Testing the harmonic approximation for a quadratic-plus-quartic potential on the line

(a) A particle on the line has H = −d²/dx² + V with V = x⁴/4 − x²/2 (ħ²/2m = 1). E₀ is its lowest energy. Let C be the estimate of E₀ from the harmonic approximation at the minimum of V. Prove or refute the claim E₀ ≥ C.
(b) As in (a), with V = 2x⁴ − x²/2.
(c) As in (a), with V = 4x⁴ − x²/2.

Bounds are rounded outwards (lower ones down, upper ones up), and in the proof C is rounded towards E₀. Gaps and percentages come from the rounded numbers as printed.

(a) The ground state has no node, so work among even states. By symmetry all formulas are written for x > 0.

V has its least value −1/4 at x = 1, where its second derivative in x is 2. So C = −1/4 + 1 = 3/4 = 0.75.

The state ψ = e^(−ax²/2) has ⟨xⁿ⁺²⟩/⟨xⁿ⟩ = (n + 1)/(2a), and kinetic energy a/2. So ⟨H⟩ = a/2 + 3/(16a²) − 1/(4a), which has a minimum near a = 0.728, and a = 2/3 gives E₀ ≤ 1/3 + 27/64 − 3/8 = 73/192 < 0.381. That is less than C, so the claim is false.

A valid lower bound. For real W(x), integrating ‖ψ′ + Wψ‖² by parts gives H = A†A + U, with A = d/dx + W and U = V + W′ − W² (W(0) = 0 leaves no boundary term). As A†A ≥ 0, E₀ ≥ inf U, and a number lies under U if the difference can be written with no negative term. With W = bx² + ax, U = (1/4 − b²)x⁴ − 2abx³ − (a² + 1/2)x² + 2bx + a, and inf U is largest near a = 0.230 and b = 0.276. For W = 5x²/16 + 7x/32,
  W′ = 5x/8 + 7/32 and W² = 25x⁴/256 + 35x³/256 + 49x²/1024
  U = 39x⁴/256 − 35x³/256 − 561x²/1024 + 5x/8 + 7/32
  U − 7/32 = 39x⁴/256 − 35x³/256 − 561x²/1024 + 5x/8 = x(x − 3/2)²(39x/256 + 31/160) + (81/640)x(x − 11/9)² ≥ 0
so E₀ ≥ 7/32 > 0.218.

So 0.218 ≤ E₀ ≤ 0.381, a gap of 28% of the zero-point energy (0.588). Numerically (uncertified) E₀ ≈ 0.3380. On the same scale the lower bound misses it by 20%, and the upper by 7.3%. C = 0.75 lies above the numerical E₀ by 70% of that scale.

(b) V has its least value −1/32 at x = √2/4, where its second derivative in x is 2. So C = −1/32 + 1 = 31/32 < 0.9688.

With W = bx² + ax, U = (2 − b²)x⁴ − 2abx³ − (a² + 1/2)x² + 2bx + a, and inf U is largest near a = 1.03 and b = 0.554. For W = x²/2 + 21x/20,
  W′ = x + 21/20 and W² = x⁴/4 + 21x³/20 + 441x²/400
  U = 7x⁴/4 − 21x³/20 − 641x²/400 + x + 21/20
  U − 1 = 7x⁴/4 − 21x³/20 − 641x²/400 + x + 1/20 = (x − 4/5)²(7x²/4 + 7x/4 + 31/400) + x/250 + 1/2500 ≥ 0
so E₀ ≥ 1. That exceeds C, so the claim is true here.

Upper bound. The mean energy of any trial state is at least E₀. The state ψ = e^(−ax²/2) has ⟨xⁿ⁺²⟩/⟨xⁿ⟩ = (n + 1)/(2a), and kinetic energy a/2. So ⟨H⟩ = a/2 + 3/(2a²) − 1/(4a), which has a minimum near a = 1.73, and a = 5/3 gives E₀ ≤ 5/6 + 27/50 − 3/20 = 367/300 < 1.2234.

A more flexible state does better. Take ψ = (1 + 3x²/4)φ with φ = e^(−21x²/16), so that ψ′/φ = −63x³/32 − 9x/8. Averaging over the normalized φ², ⟨xⁿ⁺²⟩/⟨xⁿ⟩ = 4(n + 1)/21, so ⟨x²⟩ = 4/21, ⟨x⁴⟩ = 16/147, ⟨x⁶⟩ = 320/3087 and ⟨x⁸⟩ = 1280/9261. Then
  norm = ⟨9x⁴/16 + 3x²/2 + 1⟩ = 3/49 + 2/7 + 1 = 66/49
  kinetic = ⟨3969x⁶/1024 + 567x⁴/128 + 81x²/64⟩ = 45/112 + 27/56 + 27/112 = 9/8
  potential = ⟨9x⁸/8 + 87x⁶/32 + 5x⁴/4 − x²/2⟩ = 160/1029 + 290/1029 + 20/147 − 2/21 = 164/343
and E₀ ≤ (9/8 + 164/343)/(66/49) = 4399/3696 < 1.1903.

So 1.0000 ≤ E₀ ≤ 1.1903, a gap of 16% of the zero-point energy (1.22). Numerically (uncertified) E₀ ≈ 1.18777. On the same scale the lower bound misses it by 15%, and the upper bounds 1.2234 and 1.1903 by 2.9% and 0.21%. C = 0.96875 lies below the numerical E₀ by 18% of that scale.

(c) V has its least value −1/64 at x = 1/4, where its second derivative in x is 2. So C = −1/64 + 1 = 63/64 < 0.9844.

With W = ax, U = 4x⁴ − (a² + 1/2)x² + a, and inf U is largest near a = 1.48. For W = 3x/2,
  W′ = 3/2 and W² = 9x²/4
  U = 4x⁴ − 11x²/4 + 3/2
  U − 263/256 = 4x⁴ − 11x²/4 + 121/256 = 4(x² − 11/32)² ≥ 0
so E₀ ≥ 263/256 > 1.0273. That exceeds C, so the claim is true here.

Upper bound. The state ψ = e^(−ax²/2) has ⟨xⁿ⁺²⟩/⟨xⁿ⟩ = (n + 1)/(2a), and kinetic energy a/2. So ⟨H⟩ = a/2 + 3/a² − 1/(4a), which has a minimum near a = 2.22, and a = 2 gives E₀ ≤ 1 + 3/4 − 1/8 = 13/8 = 1.625.

A more flexible state does better. Take ψ = (1 + x²)φ with φ = e^(−7x²/4), so that ψ′/φ = −7x³/2 − 3x/2. Averaging over the normalized φ², ⟨xⁿ⁺²⟩/⟨xⁿ⟩ = (n + 1)/7, so ⟨x²⟩ = 1/7, ⟨x⁴⟩ = 3/49, ⟨x⁶⟩ = 15/343 and ⟨x⁸⟩ = 15/343. Then
  norm = ⟨x⁴ + 2x² + 1⟩ = 3/49 + 2/7 + 1 = 66/49
  kinetic = ⟨49x⁶/4 + 21x⁴/2 + 9x²/4⟩ = 15/28 + 9/14 + 9/28 = 3/2
  potential = ⟨4x⁸ + 15x⁶/2 + 3x⁴ − x²/2⟩ = 60/343 + 225/686 + 9/49 − 1/14 = 211/343
and E₀ ≤ (3/2 + 211/343)/(66/49) = 1451/924 < 1.5704.

So 1.0273 ≤ E₀ ≤ 1.5704, a gap of 34% of the zero-point energy (1.58). Numerically (uncertified) E₀ ≈ 1.56697. On the same scale the lower bound misses it by 34%, and the upper bounds 1.6250 and 1.5704 by 3.7% and 0.22%. C ≈ 0.98438 lies below the numerical E₀ by 37% of that scale.